Consistent marginals for the spin-(3/2, ½, ½) Heisenberg comb with two-spin teeth

Each cell n ∈ ℤ has spins aₙ, bₙ and cₙ of lengths 3/2, ½ and ½ (ħ = 1), and

H = Σₙ [aₙ·aₙ₊₁ − 1.5 aₙ·bₙ + bₙ·cₙ].

Bound the ground-state energy per cell, e, by requiring a cluster's density matrix to look translation invariant.

Gaps and percentages come from the printed, rounded numbers.

On the consecutive sites a₁, b₁, c₁, a₂, b₂, c₂, a₃ (written a₁…a₃), sharing each term equally among its copies gives

K = (1/2) (a₁·a₂ + a₂·a₃ + b₁·c₁ + b₂·c₂) − (3/4) (a₁·b₁ + a₂·b₂),

whose translates add up to H. The lowest sectors of K begin at −4.172 for total spin ½ (29 multiplets), −4.4565 for 3/2 (46) and −4.119 for 5/2 (45). So e ≥ −4.4565 (bounds are verified and rounded outwards). Averaged over translations, the true state has the same reduced density matrix (marginal) on a₁…a₂ and a₂…a₃, and minimizing ⟨K⟩ under that condition raises the bound to −4.4286. To see what matters, each row below requires one more operator to have the same mean on all its copies in the cluster. Each was picked for its gain and simplicity, from up to 13 tried at that step.

operator | copies' means in the previous optimal density matrix | e ≥ | part of the full gain so far
bₙ·aₙ₊₁ | −0.65, −0.83 | −4.4465 | 36%
aₙ·cₙ | −0.87, −0.66 | −4.4288 | 99%

The multipliers of these conditions add terms that cancel between translates. Rounded, they give the certificate

K′ = 0.5 a₁·a₂ + 0.5 a₂·a₃ − 0.75 a₁·b₁ − 0.75 a₂·b₂ + 0.5 b₁·c₁ + 0.5 b₂·c₂ + 0.2 b₁·a₂ − 0.2 b₂·a₃ − 0.2 a₁·c₁ + 0.2 a₂·c₂.

The lowest sectors of K′ begin at −3.836 for total spin ½, −4.4306 for 3/2 and −4.402 for 5/2. So e ≥ −4.4306. The last row's −4.4288 uses the multipliers before rounding, and the full −4.4286 uses all the conditions, in separate certificates.

Matrix-product states of bond dimension χ give e ≤ −3.994 (χ = 2), −4.169 (χ = 4), −4.219 (χ = 8), −4.231 (χ = 16) and −4.235 (χ = 32). The best product state found has −3.625, so the correlation energy is about 0.610. The table's three lower bounds impose no condition, equal means for the terms of H, and equal marginals. The gap from the third to −4.235 is given relative to the correlation energy.

best cluster tried of each length | states | no condition | terms of H | marginals | gap | time
a₁…a₂ | 64 | −5.125 | −5.125 | −5.125 | 146% | 0.1 s
a₁…b₂ | 128 | −5.034 | −5.014 | −5.014 | 128% | 0.2 s
a₁…c₂ | 256 | −5.014 | −5.014 | −5.014 | 128% | 0.2 s
a₁…a₃ | 1024 | −4.4565 | −4.449 | −4.4286 | 32% | 0.3 s
a₁…b₃ | 2048 | −4.469 | −4.444 | −4.386 | 25% | 0.6 s
c₁…b₄ | 4096 | −4.469 | −4.444 | −4.373 | 23% | 2 s

Hence −4.373 ≤ e ≤ −4.235. The lower bound comes from the marginals on c₁…b₄, by a separate certificate that is not printed. On c₁…b₄, operators outside H close 34% of the gap left at −4.444.

uncertified mean | optimum on 7 spins | on 9 | trial state
aₙ·aₙ₊₁ | −2.917 | −2.861 | −2.736
aₙ·bₙ | 0.656 | 0.629 | 0.649
bₙ·cₙ | −0.528 | −0.567 | −0.525
bₙ·aₙ₊₁ | −0.705 | −0.673 | −0.679
aₙ·cₙ | −0.758 | −0.745 | −0.741

The optimum has entropy 2.00 bits on a₁…a₃ but 2.54 on a₁…a₂, a drop that no translation-invariant state can have. On c₁…b₄ the drop is 0.62 bits.

With coefficient g on O = aₙ·aₙ₊₁ + bₙ·cₙ, equal marginals within c₁…b₄ and freshly optimized trial states with χ ≤ 16 give:

g | e ≥ | e ≤ | product state | gap | ⟨O⟩ at the optimum | in the trial state
0.25 | −1.898 | −1.868 | −1.750 | 25% | −3.148 | −3.026
0.5 | −2.699 | −2.636 | −2.375 | 24% | −3.257 | −3.117
1 | −4.373 | −4.231 | −3.625 | 23% | −3.428 | −3.257
1.5 | −6.117 | −5.885 | −4.875 | 23% | −3.538 | −3.352
2 | −7.903 | −7.578 | −6.125 | 22% | −3.603 | −3.415